Density-matrix conditions for isoxazole in the Pariser–Parr–Pople model

The molecule is C₃H₃NO, with the SMILES c1cnoc1. Its five heavy atoms, numbered in that order, have one π orbital each, and the five bonds are 1–2–3–4–5 and 1–5. The Hamiltonian is H = −t Σ hᵢⱼ + Σ εᵢnᵢ + U Σ nᵢ↑nᵢ↓ + Σ Vᵢⱼ(nᵢ − zᵢ)(nⱼ − zⱼ), where hᵢⱼ = Σσ (c†ᵢσ cⱼσ + h.c.) hops along a bond. Here t = 2.4 eV and U = 11.26 eV. The site energy εᵢ is −2 eV on nitrogen 3, −12 eV on oxygen 4, and 0 elsewhere. The core charge zᵢ is 2 on atom 4, and 1 elsewhere. The geometry is idealized as flat, with bonds of 1.4 Å and regular rings. The last sum has each pair of atoms once. At r Å apart, Vᵢⱼ is Ohno's form U/√(1 + (Ur/14.4)²) rounded to 0.01 eV, which at the shortest distances gives 7.59 eV at 1.40 Å and 5.54 eV at 2.265 Å.

We bound E₀, the lowest energy of this finite lattice model with six π electrons and any spin, by minimizing ⟨H⟩ under conditions that every two-electron density matrix obeys. The dual solutions are verified in interval arithmetic.

Bounds are rounded outwards (lower ones down, upper ones up). Gaps, gains and their percentages come from the printed numbers, and those marked ≤ are rounded up.

The Hückel levels are −13.012, −3.905, −2.259, 1.463 and 3.714 eV, so six free electrons close a shell below a gap of 3.722 eV. The best determinant found gives E₀ ≤ −24.8764 eV and a numerical eigenvector of spin 0 over 100 determinants gives E₀ ≤ −25.3931 eV, a correlation energy of 0.5167 eV.

Averaged over spin rotations, the one- and two-electron density matrices have 190 distinct entries, which fix ⟨H⟩ and are tied by ⟨Σnᵢ⟩ = 6 and ⟨c†c(Σnᵢ − 6)⟩ = 0. Condition D asks for ⟨A†A⟩ ≥ 0 for every combination A of products cc, which gives blocks of 15 singlet and 10 triplet pairs. Alone, it lets all 15 electron pairs take the ground state of two electrons with the one-body terms divided by 5, after the products of charges are expanded. That energy is at least −9.5450 eV for a singlet and −9.3274 eV for a triplet, so E₀ ≥ 91.91 + 15×(−9.5450) = −51.2650 eV. This puts 4.04 electrons in one orbital.

Q does the same for c†c†, and G for c†c less a constant, with 25 charge and 25 spin operators. T1 and T2 ask for ⟨A†A + AA†⟩ ≥ 0 with A made of ccc or of c†cc, in which three-electron terms cancel; T2 has 125 spin-½ and 50 spin-3/2 operators.

conditions | largest block | seconds | E₀ ≥ | gap/correlation energy
DQ | 15 | 0.1 | −26.331 | 182%
DG | 25 | 0.2 | −25.511 | 23%
DQG | 25 | 0.2 | −25.4251 | 6.2%
DQG + T1 | 40 | 0.3 | −25.3977 | 0.89%
DQG + T2 terms within a bond | 35 | 0.3 | −25.4251 | 6.2%
DQG + T2 terms on any two atoms | 65 | 0.4 | −25.4173 | 4.7%
DQG + T1 + T2 | 125 | 1.6 | −25.3936 | 0.097%

The optima found violate the missing conditions by these lowest eigenvalues, for A with a unit vector of coefficients over distinct products of spin orbitals.

optimum | Q (singlet, triplet) | G (charge, spin) | T1 (spin ½, 3/2) | T2 (spin ½, 3/2)
D | −1.6, −1.6 | −4.3, −8.1 | −2.0, −2.0 | −8.1, −8.1
DQ | imposed | −0.26, −0.065 | −0.14, −0.0014 | −0.30, −0.11
DG | −0.028, −0.0033 | imposed | −0.019, −0.0030 | −0.031, −0.014
DQG | imposed | imposed | −0.0028, −0.00088 | −0.0045, −0.0031
DQG + T1 | imposed | imposed | imposed | −0.00054, −0.00037

A most violated T2 operator at the DQG optimum has 2%, 68% and 30% of its weight on one, two and three atoms. Of the 0.0315 eV that T1 and T2 gain together, T1 alone brings 87% and T2 within bonds 0%. Taking one block out of DQG lowers its unrounded bound (in eV) by 0.726 for G's charge block, 0.131 for G's spin block, 0.058 for Q's singlets, 0.016 for Q's triplets and 0.015 for D's singlets, and by under 0.001 for D's triplets. Some of the uncertified optimal moments compare with the trial state's as follows.

moment | DQ | DQG | all five | trial state
⟨n₁⟩ | 1.077 | 1.085 | 1.087 | 1.087
⟨n₂⟩ | 0.972 | 0.933 | 0.931 | 0.931
⟨n₃⟩ | 1.309 | 1.334 | 1.333 | 1.334
⟨n₄⟩ | 1.557 | 1.585 | 1.587 | 1.587
⟨n₅⟩ | 1.085 | 1.063 | 1.062 | 1.062
⟨n₁↑n₁↓⟩ | 0.196 | 0.244 | 0.250 | 0.250
⟨n₂↑n₂↓⟩ | 0.144 | 0.166 | 0.170 | 0.170
⟨n₃↑n₃↓⟩ | 0.366 | 0.403 | 0.405 | 0.405
⟨n₄↑n₄↓⟩ | 0.579 | 0.612 | 0.615 | 0.615
⟨n₅↑n₅↓⟩ | 0.214 | 0.229 | 0.231 | 0.231
⟨h₁₂⟩ | 1.105 | 1.190 | 1.194 | 1.194
⟨h₁₅⟩ | 1.266 | 1.415 | 1.419 | 1.419
⟨h₂₃⟩ | 1.250 | 1.388 | 1.393 | 1.393
⟨h₃₄⟩ | 0.918 | 0.873 | 0.877 | 0.877
⟨h₄₅⟩ | 1.032 | 1.060 | 1.063 | 1.063
⟨S₁·S₂⟩ | −0.248 | −0.191 | −0.186 | −0.186
⟨S₁·S₅⟩ | −0.290 | −0.270 | −0.265 | −0.265
⟨S₂·S₃⟩ | −0.263 | −0.257 | −0.252 | −0.252
⟨S₃·S₄⟩ | −0.084 | −0.073 | −0.073 | −0.073
natural occupation 2 | 1.866 | 1.964 | 1.968 | 1.968
natural occupation 3 | 1.865 | 1.950 | 1.954 | 1.954
natural occupation 4 | 0.137 | 0.058 | 0.052 | 0.052
natural occupation 5 | 0.135 | 0.034 | 0.031 | 0.031

As the electron number N varies, the first three rungs give these lower bounds.

N | best determinant | trial spin | E₀ ≤ | DQ | DG | DQG | last gap/correlation energy
4 | −17.961 | 1 | −18.284 | −19.770 | −18.512 | −18.454 | 53%
5 | −24.989 | 1/2 | −25.425 | −27.235 | −25.901 | −25.657 | 53%
6 | −24.8764 | 0 | −25.3931 | −26.331 | −25.511 | −25.4251 | 6.2%
7 | −13.560 | 1/2 | −13.869 | −14.272 | −14.273 | −13.928 | 19%
8 | 5.54335 | 0 | 5.20958 | 5.20957 | 4.937 | 5.20957 | ≤0.01%